Two biased qubits with Heisenberg exchange, and one mode with tilted coupling

With Pauli matrices X, Y, Z and an untruncated oscillator a, in units of a's quantum,
H = 0.1(X₁ + X₂) + 1.5(Z₁ + Z₂) + 0.5(X₁X₂ + Y₁Y₂ + Z₁Z₂) + a†a + (X₁ + 0.5Z₁)(a + a†).
Bound the ground energy E from below, by sums of squares and by constraints on the ground state's moments.

Bounds are rounded outwards (lower ones down, upper ones up). Gaps and percentages come from the printed numbers, unless stated otherwise.

H is real. A Ritz state with up to 12 quanta gives E ≤ −3.4605762, which is S ≈ 0.954 below the uncoupled level at −2.507. Dropping the square A†A with A = X₁ + 0.5Z₁ + a leaves −1.25 + 0.1(X₁ + X₂) + 1.5(Z₁ + Z₂) + 0.5(X₁X₂ + Y₁Y₂ + Z₁Z₂), so E ≥ −3.7567, a gap of 0.31 S.

Any other squares A†A may be dropped too, if what remains acts on the qubits alone. Letting A combine a, a† and qubit operators of the same symmetry gives −3.4912, closing 90% of that gap. Further terms in A, the best pair first, with the runners-up in brackets:
X₁a and X₁a†: −3.4666, 98% closed (in their place, the pair with X₁Z₂a would reach about −3.4674 and that with Z₁a −3.4822).
iY₁a and iY₁a†: −3.4618, 99.6% closed (in their place, the pair with Z₁a would reach about −3.4618 and that with iY₁Z₂a −3.4641).

Pruned and rounded, such a certificate is H = R + Σ Qᵢⱼvᵢ†vⱼ, with Q positive semidefinite and given by its lower triangle:
v = (1, X₁, iY₁, Z₁, Z₁Z₂, a, a†, X₁a, X₁a†),
Q = [0.855; 0.136, 0.432; −0.434, −0.2, 0.268; 0.375, 0.274, −0.26, 0.279; 0.183, 0.089, −0.106, 0.109, 0.064; −0.235, 0.26, 0.001, 0.062, −0.054, 0.448; 0.16, 0.079, −0.093, 0.096, 0.054, −0.046, 0.049; 0.503, −0.001, −0.251, 0.188, 0.053, −0.046, 0.046, 0.456; 0.158, 0.076, −0.091, 0.094, 0.053, −0.046, 0.046, 0.046, 0.047].
Expanding reproduces H's terms with oscillators, here up to adjoints:
X₁a: 0.503 + 0.158 + 0.26 + 0.079 = 1
Z₁a: 0.251 + 0.091 + 0.062 + 0.096 = 0.5
a†a: 0.448 + 0.049 + 0.456 + 0.047 = 1
a: −0.235 + 0.16 − 0.001 + 0.076 = 0
iY₁a: −0.001 − 0.093 + 0.188 − 0.094 = 0
iY₁Z₂a: 0.053 − 0.053 = 0
Z₁Z₂a: −0.054 + 0.054 = 0
a²: −0.046 + 0.046 = 0
X₁a²: −0.046 + 0.046 = 0
X₁a†a: −2·0.046 + 2·0.046 = 0
What remains is R = −1.994 + 0.256X₁ + 0.35Z₁ + 0.1X₂ + 1.282Z₂ + 0.5(X₁X₂ + Y₁Y₂) + 0.212X₁Z₂ + 0.134Z₁Z₂, whose lowest eigenvalue gives E ≥ −3.498. This short version closes 87% of the first gap.

Allowing every A that is linear in the oscillator is the same as minimizing ⟨H⟩ over moments of degree 2 with all ⟨A†A⟩ ≥ 0, and gives −3.46081. An eigenstate also has ⟨[H, O]⟩ = 0, which that optimum violates. Of the most violated cases, these four gain most, with shares from unrounded bounds:
[H, Z₁Z₂a] = −0.5Z₂ − iY₁Z₂ − 0.2i(Y₁Z₂a + Z₁Y₂a) − Z₁Z₂a − 2i(Y₁Z₂a² + Y₁Z₂a†a) has the mean −0.022. Imposed alone, it closes 14% of what is left.
[H, Z₁a] = −0.5 − iY₁ − 0.2iY₁a − Z₁a + i(X₁Y₂a − Y₁X₂a) − 2i(Y₁a² + Y₁a†a) has the mean 0.024. Imposed alone, it closes 14% of what is left.
[H, X₁X₂a] = −X₂ + 0.5iY₁X₂ − X₁X₂a + 3i(X₁Y₂a + Y₁X₂a) + i(Y₁X₂a² + Y₁X₂a†a) has the mean −0.016. Imposed alone, it closes 9.7% of what is left.
[H, X₁a] = −1 + 0.5iY₁ − X₁a + 3iY₁a + i(Y₁Z₂a − Z₁Y₂a) + i(Y₁a² + Y₁a†a) has the mean −0.012. Imposed alone, it closes 8.0% of what is left.
A ground state has ⟨O†[H, O]⟩ ≥ 0 as well, since O cannot lower its energy. One case limits the fourth moment:
O = a²: ⟨2X₁a†²a + Z₁a†²a + 2a†²a²⟩ ≤ 0.

In the table O runs over the products whose commutator fits the degree, and ⟨Oᵢ†[H, Oⱼ]⟩ is a positive matrix.
constraints | moments | lower bound | gap/S | time
degree 2: squares | 51 | −3.46081 | 2.5e-4 | 20 ms
and [H, O] | 51 | −3.460609 | 3.4e-5 | 20 ms
and O†[H, O] | 51 | −3.4605804 | 4.4e-6 | 80 ms
degree 4: squares alone | 125 | −3.46081 | 2.5e-4 | 70 ms
and O†[H, O] for O = a² | 125 | −3.46070 | 1.3e-4 | 60 ms
and [H, O] | 125 | −3.4605844 | 8.6e-6 | 80 ms
and O†[H, O] | 125 | −3.4605791* | 3.0e-6 | 0.4 s
*Proved, but the solver was too inaccurate to tell whether these constraints give more.
Squares of degree 4 alone gain nothing, as their quartic terms cannot cancel. The solver's residuals are bounded with the ground state's ‖aᵏψ‖ ≤ 1.5ᵏ, which follows from taking those powers for O. Maximizing ⟨H⟩ under the last row's constraints gives E ≤ −3.4605724 with no trial state.

With ⟨H⟩ held below the Ritz bound, the sixth row encloses these moments of the equal mixture of ground states:
moment | first row's optimum (uncertified) | proved
⟨X₁⟩ | −0.709 | [−0.7128, −0.7124]
⟨Z₁⟩ | −0.682 | [−0.6820, −0.6818]
⟨X₂⟩ | 0.232 | [0.2335, 0.2337]
⟨Z₂⟩ | −0.971 | [−0.9703, −0.9702]
⟨X₁X₂⟩ | −0.138 | [−0.1380, −0.1379]
⟨Y₁Y₂⟩ | −0.050 | [−0.0515, −0.0514]
⟨Z₁Z₂⟩ | 0.655 | [0.6548, 0.6549]
⟨X₁a⟩ | −0.805 | [−0.8052, −0.8050]
⟨Z₁a⟩ | −0.678 | [−0.6793, −0.6790]